Certified correlations of the spin-(1, ½, ½) Heisenberg chain with pendant triangles

Each cell n ∈ ℤ has spins aₙ, bₙ and cₙ of lengths 1, ½ and ½ (ħ = 1), and

H = Σₙ [aₙ·aₙ₊₁ + 0.5 (aₙ·bₙ + aₙ·cₙ) + bₙ·cₙ].

Bound the mean of O = aₙ·bₙ, averaged over n, in every ground state, and then other correlations.

Bounds, including those on probabilities, are rounded outwards (lower ones down, upper ones up). Widths and probabilities come from the printed bounds.

The spectrum of O runs from −1 to 0.5. A matrix-product state of bond dimension χ = 48 has energy at most U = −2.1514 per cell. A ground state of H is a trial state for H + tΣₙO, so if that operator's energy is at least L(t), then t⟨O⟩ ≥ L(t) − U.

For t = 2, that operator is the sum of the translates of

K = a₁·a₂ + 2.5 a₁·b₁ + 0.5 a₁·c₁ + b₁·c₁.

For total spin 0, with a₁ + b₁ of length ½ or 3/2, the matrix is [[−15/4, √2/2], [√2/2, −5/4]]. The sectors of K begin at −(10 + √33)/4 ≈ −3.9361 for total spin 0, −3.916 for 1, −1.912 for 2 and 2.75 for 3. So ⟨O⟩ ≥ (−3.937 + 2.1514)/2 ≥ −0.893.

Averaged over translations, any state's density matrix on the consecutive sites a₁, b₁, c₁, a₂, b₂, c₂, a₃, b₃, c₃ (written a₁…c₃) has equal marginals on its first and last six spins. Minimizing the energy over all such matrices, at round values of t picked with hindsight from the optimization below, gives:

t | L(t) | ⟨O⟩
−2 | −2.870 | ≤ 0.360
−1 | −2.462 | ≤ 0.311
−0.5 | −2.313 | ≤ 0.324
0.2 | −2.2621 | ≥ −0.554
0.5 | −2.335 | ≥ −0.368
1 | −2.639 | ≥ −0.488

With t optimized for each side, and shown rounded, the interval closes as follows. Each row rests on separate certificates, which are not printed. At infinite t, H drops out, which leaves a bound on O alone, such as an end of its spectrum. Widths are fractions of the operator's spectral range.

best cluster tried of each length, by L(0) | L(0) | best t (lower, upper) | ⟨O⟩ | width | time
a₁…a₂ | −2.75001 | 1.9, −∞ | −0.893 to 0.5 | 93% | 0.05 s
a₁…b₂ | −2.75001 | 1.303, −8.6 | −0.865 to 0.492 | 90% | 0.06 s
a₁…c₂ | −2.75001 | 1.303, −8.6 | −0.865 to 0.492 | 90% | 0.09 s
a₁…a₃ | −2.25001 | 0.481, −0.743 | −0.403 to 0.331 | 49% | 0.2 s
a₁…b₃ | −2.25001 | 0.478, −0.768 | −0.394 to 0.312 | 47% | 0.3 s
a₁…c₃ | −2.25001 | 0.493, −0.756 | −0.366 to 0.304 | 45% | 1 s

Without any U, a₁…c₃ allows −1 to 0.5; with U = −1.37499 (χ = 1), −1 to 0.5; with U = −1.74999 (χ = 2), −0.879 to 0.5; with U = −2.098 (χ = 4), −0.465 to 0.364; with U = −2.123 (χ = 8), −0.421 to 0.338.

The same method bounds other means. The last two columns, from the density matrix that gives L(0) and from the trial state, are uncertified.

operator | spectral range | proved on a₁…c₃ | width | at L(0) | trial state
aₙ·aₙ₊₁ | 3 | −1.501 to −1.401 | 3.3% | −1.500 | −1.401
aₙ·bₙ | 1.5 | −0.366 to 0.304 | 45% | 0.000 | 0.000
bₙ·cₙ | 1 | −0.75 to −0.552 | 20% | −0.750 | −0.750
aₙ·aₙ₊₂ | 3 | 0.605 to 1 | 13% | 1.000 | 0.751

These averages over n have consequences. The spins aₙ and aₙ₊₁ are entangled for at least some n, as −1.401 < −1, the limit for separable states. The spins aₙ and bₙ add up to ½ with mean probability 13.0 to 57.8%. The spins bₙ and cₙ are entangled for at least some n, as −0.552 < −0.25, and form a singlet with mean probability 80.2 to 100.0%. The sign of ⟨aₙ·bₙ⟩ stays open.